Width of the third band of the optical lattice cos 2x

An atom on the infinite line has H = −d²/dx² + V with V = cos 2x, of period π, in recoil units. Bound the width of band 3, counting the lowest as 1.

Bounds are rounded outwards (lower ones down, upper ones up). Percentages, and bounds on the width for this V, come from the printed numbers.

V is even, so by Floquet theory gap n lies between the levels aₙ and bₙ that grow out of cos nx and sin nx. Band 3 runs from max(a₂, b₂) to min(a₃, b₃), and bounding all four as below shows that these are a₂ and b₃. Adding the amplitudes gives V ≥ v = −1.

a₂ is the second level among 1, cos 2x, cos 4x, …, where
V × 1 = cos 2x
V cos 2x = 0.5 + 0.5 cos 4x
V cos 4x = 0.5 cos 2x + 0.5 cos 6x
Twice the mean of f(H − E)g, for f and g up to cos 4x, is the matrix

  [−2E, 1, 0]
  [1, 4 − E, 0.5]
  [0, 0.5, 16 − E]

At E = 4.101 its pivots in Gaussian elimination (exact in sign) are −8.20, 0.0209 and −0.0504. As two are negative, min–max gives a₂ < 4.101. On the omitted waves H − E ≥ q² + v − E, where q ≥ 6 is the wave number. So the Schur complement is at least the matrix minus Σ uuᵀ/(q² + v − E), with u each wave's column of couplings. For the lower bound take E = 4.1:

omitted | u | denominator
cos 6x | (0, 0, 0.5) | 36 − 1 − 4.1 = 30.9

The entries that change are
(3, 3): 11.9 − 0.25/30.9 ≈ 11.8919

The pivots become −8.20, 0.0220 and 0.503. As only one is negative, a₂ ≥ 4.1.

b₃ is the second level among sin x, sin 3x, sin 5x, …, where
V sin x = −0.5 sin x + 0.5 sin 3x
V sin 3x = 0.5 sin x + 0.5 sin 5x
V sin 5x = 0.5 sin 3x + 0.5 sin 7x
Up to sin 5x the matrix is

  [0.5 − E, 0.5, 0]
  [0.5, 9 − E, 0.5]
  [0, 0.5, 25 − E]

At E = 9.014 its pivots are −8.51, 0.0154 and −0.286. As two are negative, b₃ < 9.014. For the lower bound take E = 9.013:

omitted | u | denominator
sin 7x | (0, 0, 0.5) | 49 − 1 − 9.013 = 38.987

The entries that change are
(3, 3): 15.987 − 0.25/38.987 ≈ 15.9806

The pivots become −8.51, 0.0164 and 0.706. As only one is negative, b₃ ≥ 9.013.

So 4.912 ≤ b₃ − a₂ ≤ 4.914. With other numbers of waves in each sector:

waves | a₂ | b₃ | uncertainty/width | time
2 | [4.099, 4.122] | [9.012, 9.030] | 0.83% | 2 ms
3 | [4.100900, 4.100915] | [9.0137196, 9.0137260] | 0.00044% | 2 ms
4 | [4.10090059, 4.10090060] | [9.01371983, 9.01371984] | 4.1×10⁻⁷% | 2 ms

The width therefore lies in [4.91281923, 4.91281925], about 98% of the free value 9 − 4.

A band's Wannier function is centred on x = 0 if its two edges have the same parity, and on π/2 otherwise (Kohn, Zak). Certified with up to 24 waves, and rounded outwards:

band | bottom | top | centre
1 | a₀ ≥ −0.1218 | b₁ ≤ 0.4707 | π/2
2 | a₁ ≥ 1.4667 | b₂ ≤ 3.9792 | π/2
3 | a₂ ≥ 4.1009 | b₃ ≤ 9.0138 | π/2

Changing one amplitude:

amplitude of cos 2x | width of band 3
0.25 | [4.99, 5.00]
0.5 | [4.97, 4.98]
1 | [4.91, 4.92]
2 | [4.67, 4.68]